Slowest relaxation of a stirred mixture of 4 species

N particles react by
2A ⇌ A + C, k = 3 forward, 6 back
2A ⇌ 2C, k = 1 forward, 4 back
A + B ⇌ B + C, k = 2 forward, 4 back
A + B ⇌ C + D, k = 1 forward, 3 back
A + B ⇌ 2D, k = 6 forward, 9 back
A + C ⇌ 2C, k = 1 forward, 2 back
B + D ⇌ 2D, k = 6 forward, 9 back
at rates k·nn′/N, or k·n(n − 1)/N for like reactants. Bound the master equation's least nonzero decay rate Δ, over all compositions, as N → ∞.

All bounds are rounded outwards (lower ones down, upper ones up). The percentage width comes from the printed bounds.

Write dp/dt = −Hp/N. Detailed balance holds at A:B:C:D = 2:3:1:2, so H is similar to a sum of positive terms hᵢⱼ, one for each pair of particles. Two particles: H = [[8,−6,−8], [−6,7,−4], [−2,−1,12]] on AA,AC,CC; H = [[9,−4,0,−3,−18], [−2,4,0,0,0], [0,0,6,0,−18], [−1,0,0,3,0], [−6,0,−6,0,36]] on AB,BC,BD,CD,DD; and H = 0 on any other pair. So a pair term has norm at most 42.255.

Upper bounds. The fractions obey a′ = −5a² − 9ab + 5ac + 4bc + 10c² + 3cd + 9d², b′ = −7ab − 6bd + 3cd + 18d², c′ = 5a² + 3ab − 5ac − 4bc − 10c² − 3cd, d′ = 13ab + 6bd − 3cd − 27d². Near an equilibrium, linear observables are eigenfunctions up to an error of order 1/√N, so each nonzero eigenvalue x of the linearized dynamics is at least Δ. Among the species present, its matrix is minus the Jacobian. For absent species it is instead minus the rate matrix of one such particle in that background, which counts as lost when a reaction leaves two of them. For example, by composition A:B:C:D,
0:1:0:0 has [[9,0,−4,0], [0,0,0,0], [−2,0,4,0], [0,0,0,6]], x(x − 6)(x² − 13x + 28) = 0, so Δ ≤ (13 − √57)/2 ≤ 2.726.
2:0:1:0 has [[15,0,−30,0], [0,14,0,−3], [−15,0,30,0], [0,−2,0,3]]/3, x(x − 15)(3x² − 17x + 12) = 0, so Δ ≤ (17 − √145)/6 ≤ 0.8265.
2:3:1:2 has [[42,14,−48,−39], [21,26,−6,−57], [−24,−2,48,3], [−39,−38,6,93]]/8, x(64x³ − 1672x² + 9981x − 5940) = 0, so Δ ≤ 0.6680.

Lower bounds. H² sums products of pair terms that coincide (≥ 0), share one particle (T) or are disjoint (R ≥ 0). If T + tR ≥ κH for n particles and some fixed t, averaging over the n-subsets of N particles gives T + tR(n − 3)/(N − 3) ≥ κH(N − 2)/(n − 2). For large N the left side is at most H², so Δ ≥ κ/(n − 2). For n = 3, κ is the least generalized eigenvalue away from the zero mode. On the classes of connected states on which H acts:
AAA,AAC,ACC,CCC: H = [[24,−12,−8,0], [−18,22,−16,−24], [−6,−8,26,−12], [0,−2,−2,36]], T = [[492,−324,−72,384], [−486,582,−384,−792], [−54,−192,534,−468], [48,−66,−78,876]], (κ − 15)(κ − 24)(7κ − 195) = 0, κ = 15
the 15 states connected to AAB: κ = −9.449
That proves nothing.
For n = 4, t = 1, κ is the least generalized eigenvalue away from the zero mode. On the classes of connected states on which H acts:
AAAA,AAAC,AACC,ACCC,CCCC: H = [[48,−18,−8,0,0], [−36,45,−28,−24,0], [−12,−21,48,−30,−48], [0,−6,−10,57,−24], [0,0,−2,−3,72]], T + R = [[2352,−1260,−128,672,384], [−2520,2790,−1720,−1200,1920], [−192,−1290,2748,−2172,−4224], [336,−300,−724,3006,−2448], [24,60,−176,−306,4368]], (κ − 30)(2κ − 115)(κ − 60)(3κ − 202) = 0, κ = 30
the 29 states connected to AAAB: κ = −9.646
That proves nothing.

Lower bounds on Δ as n grows. Knabe's version uses only the n-particle gap ε and the pair term's norm, and the other columns are κ/(n − 2):
n | largest matrix | gap ε of H ≥ | Knabe (ε − 42.255)/(n − 2) | t = 0 | t = 1 | t = 100 | seconds
3 | 15 | 1.364 | none | fails (≈ −9.4) | fails (≈ −9.4) | fails (≈ −9.4) | 0.03
4 | 29 | 1.713 | none | fails (≈ −5.4) | fails (≈ −4.8) | fails (≈ −2.7) | 0.03
5 | 49 | 2.078 | none | fails (≈ −3.8) | fails (≈ −3.2) | fails (≈ −0.89) | 0.03
7 | 111 | 2.955 | none | fails (≈ −2.4) | fails (≈ −1.6) | 0.328 | 0.09
10 | 274 | 4.668 | none | fails (≈ −1.4) | fails (≈ −0.44) | 0.613 | 0.4

So 0.613 ≤ Δ ≤ 0.6680, a width of 8.2% of the upper bound. A worst state (uncertified) at n = 10, t = 100 has mean composition 27:38:13:22%, against 25.0:37.5:12.5:25.0% for the best equilibrium above.